Proving the ground-state spin of a seven-site cluster with 13 bonds as a hopping varies

The seven sites have one orbital each, and the 13 bonds are 1–2–3–4–5–6, 1–4, 1–5, 1–6, 1–7, 2–5, 3–6, 3–7 and 5–7. The Hamiltonian is H = −t Σ hᵢⱼ + U Σ nᵢ↑nᵢ↓, where hᵢⱼ = Σσ (c†ᵢσ cⱼσ + h.c.) hops along a bond. Here t = 1 and U = 12, so energies are in units of t.

Let H(λ) be this Hamiltonian with the hopping on 1–5 multiplied by λ. E(S) is the finite model's lowest energy with seven electrons and total spin S. Which spin is lowest at each point of 1 ≤ λ ≤ 2.4?

Lower bounds are rounded down, intervals where the spin is proved are rounded inwards, and those that contain a crossing outwards. Percentages come from the printed intervals.

Values on a grid prove nothing in between, but each E is a minimum of functions linear in λ, and so is concave. It therefore lies above the chord through any two lower bounds, between their points, and below the straight line ⟨H(λ)⟩ of any one trial state, whose slope is that state's hopping energy on the scaled bonds per unit λ. The lower bounds below come from verified Cholesky factorizations (the numbers of multiplets are 784 for S = 1/2 and 392 for S = 3/2; 1.2 s in all), and the lines from the lowest state at each point, rounded upwards.

λ | E(1/2) ≥ | line above E(1/2) | E(3/2) ≥ | line above E(3/2) | other spins ≥
1 | −2.2333 | −2.2192 − 0.0139λ | −1.9233 | −1.9092 − 0.014λ | −1.3093
1.6 | −2.2442 | −2.2079 − 0.0226λ | −2.2393 | −0.7316 − 0.9422λ | −1.4543
1.606 | −2.2444 | −2.2078 − 0.0227λ | −2.2449 | −0.7273 − 0.9449λ | −1.4600
1.8 | −2.2974 | −0.4449 − 1.0291λ | −2.4364 | −0.5857 − 1.0281λ | −1.6515
2.4 | −2.9819 | −0.0006 − 1.2421λ | −3.1206 | −0.1399 − 1.2418λ | −2.3354

The lines above E(3/2) from λ = 1.8 and 2.4 meet at λ ≈ 2.0861, at a height of −2.7304. The nearest rival chord, under E(1/2), is at −2.6238 there and clears both ends too, so S = 3/2 on that whole interval. Between λ = 1.8 and 1.606, the chord under E(1/2) minus the line −0.5857 − 1.0281λ above E(3/2) goes from 0.13888 to −0.0075714, which gives S = 3/2 from 1.8 down to 1.617. The points were chosen one at a time, each near the middle of a long stretch that was still open. Using every interval's chords and the lines from its two ends, they decide this much:

point added | proved | share of the range left open
1 and 2.4 | S = 1/2 on (1, 1.36); S = 3/2 on (2.21, 2.4) | 61%
1.8 | S = 1/2 on (1, 1.49); S = 3/2 on (1.66, 2.4) | 12%
1.6 | S = 1/2 on (1, 1.6049); S = 3/2 on (1.6076, 2.4) | 0.19%
1.606 | S = 1/2 on (1, 1.60529); S = 3/2 on (1.60556, 2.4) | 0.019%

The doublet and the quartet cross somewhere in 1.60529 ≤ λ ≤ 1.60556. At λ = 1.606 their lines' slopes are −0.0227 and −0.9449, so raising λ favours the quartet.